Grand potential of free fermions on a two-dimensional net with coordination 2 and 4 at T = 1/2

The infinite net has sites A, B, C and D in each cell (r₁,r₂). The bonds are A–B, A–B(−1,0), A–D, A–D(0,−1), B–C, B–D, C–D and their translates, where a bare letter means cell 0. Spinless fermions hop with the one-particle matrix h, whose elements are −1 on every bond, with site energies 2 measured from the chemical potential. With Boltzmann's constant 1, bound W = 1 − T ln 2 − Ω, where Ω is the grand potential per site.

Bounds are rounded outwards (lower ones down, upper ones up), and the gaps between them come from the printed numbers.

Over h's eigenvalues ε, Ω = ⟨ε⟩/2 − T⟨ln 2cosh(ε/2T)⟩. So W is the mean of g(x) = (1/2) ln cosh(√x) over the spectrum of x = h². As a sum of T ln(1 + x/ν²) over Matsubara frequencies ν, g has derivatives of alternating sign. The largest absolute row sum of h is 6, so x ≤ 36.

Summing the squares in a row of hᵏ gives the diagonal of h²ᵏ.
At A, h²: 2² + 4×1² = 8; h⁴: 8² + 2×4² + 2×3² + 2² + 8×1² = 126; h⁶: 30² + 2×19² + 2×14² + 10² + 6×5² + 2×4² + 12×1² = 2308; h⁸: 126² + 2×82² + 2×59² + 48² + 4×27² + 2×25² + 2×18² + 2×7² + 8×6² + 2×5² + 7×2² + 12×1² = 43880.
At B and D, h²: 2² + 4×1² = 8; h⁴: 8² + 4² + 2×3² + 2² + 6×1² = 108; h⁶: 28² + 19² + 14² + 12² + 7² + 6² + 4×5² + 4² + 2² + 14×1² = 1704; h⁸: 108² + 82² + 59² + 45² + 34² + 4×27² + 20² + 18² + 14² + 2×7² + 8×6² + 2×5² + 2×4² + 2×2² + 14×1² = 29376.
At C, h²: 2² + 2×1² = 6; h⁴: 6² + 2×3² + 2² + 2×1² = 60; h⁶: 18² + 2×12² + 10² + 2×5² + 2×2² + 6×1² = 776; h⁸: 60² + 48² + 2×45² + 2×25² + 2×14² + 2×7² + 4×6² + 9×2² + 8×1² = 11882.

For k = 0, 1, …, the moments mₖ = ⟨xᵏ⟩ begin 1, 15/2, 201/2, 1623, 57257/2, 530595, 10131645, 394406349/2. The means of (36 − x)xᵏ begin 57/2, 339/2, 1995, 59599/2, 500031, 8969775.

A Gauss, Radau or Lobatto rule replaces the spectrum by a few weighted nodes with the same moments up to order K, fixing none, one or both ends of x's range as nodes. The others are the roots of a polynomial that is orthogonal under the weight which vanishes at those ends. The rule integrates a Hermite interpolant of g, whose remainder has one sign, so rules with a node at 0 give lower bounds and the others upper bounds.
K = 1: Lobatto gives (19/24) g(0) + (5/24) g(36), so W ≥ 0.552.
   Gauss gives g(15/2), so W ≤ 1.025.
K = 2: Radau gives (59/134) g(0) + (75/134) g(67/5), so W ≥ 0.830.
   Radau gives 0.9483 g(113/19) + (59/1142) g(36) ≈ 0.8313 + 0.1371, so W ≤ 0.969.
K = 3: Lobatto gives 0.3916 g(0) + 0.59435 g(1330/113) + 0.014016 g(36) ≈ 0 + 0.814 + 0.037, so W ≥ 0.851.
   Gauss, from the roots of 59x² − 1159x + 2763, gives 0.6648 g(2.776) + 0.335216 g(16.8677) ≈ 0.3351 + 0.5722, so W ≤ 0.908.
K = 4: Radau, from the roots of 2763x² − 68803x + 324047, gives 0.2645 g(0) + 0.5027 g(6.307) + 0.2328376 g(18.59415) ≈ 0 + 0.45866 + 0.42133, so W ≥ 0.879.
   Radau, from the roots of 37503x² − 681511x + 1427987, gives 0.6240 g(2.417) + 0.3726 g(15.76) + 0.003361 g(36) ≈ 0.2824 + 0.6105 + 0.0089, so W ≤ 0.902.
K = 5: Lobatto, from the roots of x² − 23.6279x + 102.290, gives 0.24585 g(0) + 0.49367 g(5.7083) + 0.259693 g(17.9196) + 0.00078975 g(36) ≈ 0 + 0.42071 + 0.45968 + 0.00210, so W ≥ 0.8824.
   Gauss, from the roots of 514236x³ − 15654135x² + 116273203x − 133413483, gives 0.4643 g(1.399) + 0.36004 g(9.4830) + 0.17568 g(19.560) ≈ 0.1345 + 0.4300 + 0.3276, so W ≤ 0.8921.

Gaps are relative to the last row's midpoint, W ≈ 0.889, and some odd K are skipped.
K | W ≥ | W ≤ | gap/W
6 | 0.8878 | 0.8914 | 0.40%
7 | 0.8884 | 0.8903 | 0.21%
8 | 0.88917 | 0.89004 | 0.098%
10 | 0.88934 | 0.88950 | 0.018%
12 | 0.889406 | 0.889438 | 0.0036%
14 | 0.8894143 | 0.8894223 | 0.00090%
16 | 0.8894168 | 0.8894184 | 0.00018%
17 | 0.88941709 | 0.88941791 | 9.2×10⁻⁵%
These rules and 20 exact moments took 0.2 s. The high-temperature series begins 15/8 − 67/16 + 541/30 − 973369/10080 ≈ −80.84, with growing terms. At K = 8, knowing only x ≤ 72 gives W ≤ 0.89014, and having no ceiling W ≤ 0.89024, which multiply the gap by 1.1 and 1.2.

The derivatives of ½√x tanh(√x/2T) and of √x alternate too. At K = 17, the first gives the energy −0.1572456 ≤ ⟨H − μN⟩ ≤ −0.1572362 per site, hence for the entropy s = (⟨H − μN⟩ − Ω)/T, 0.157490 ≤ s ≤ 0.157511. The second gives −0.2028 ≤ Ω ≤ −0.1967 at T = 0.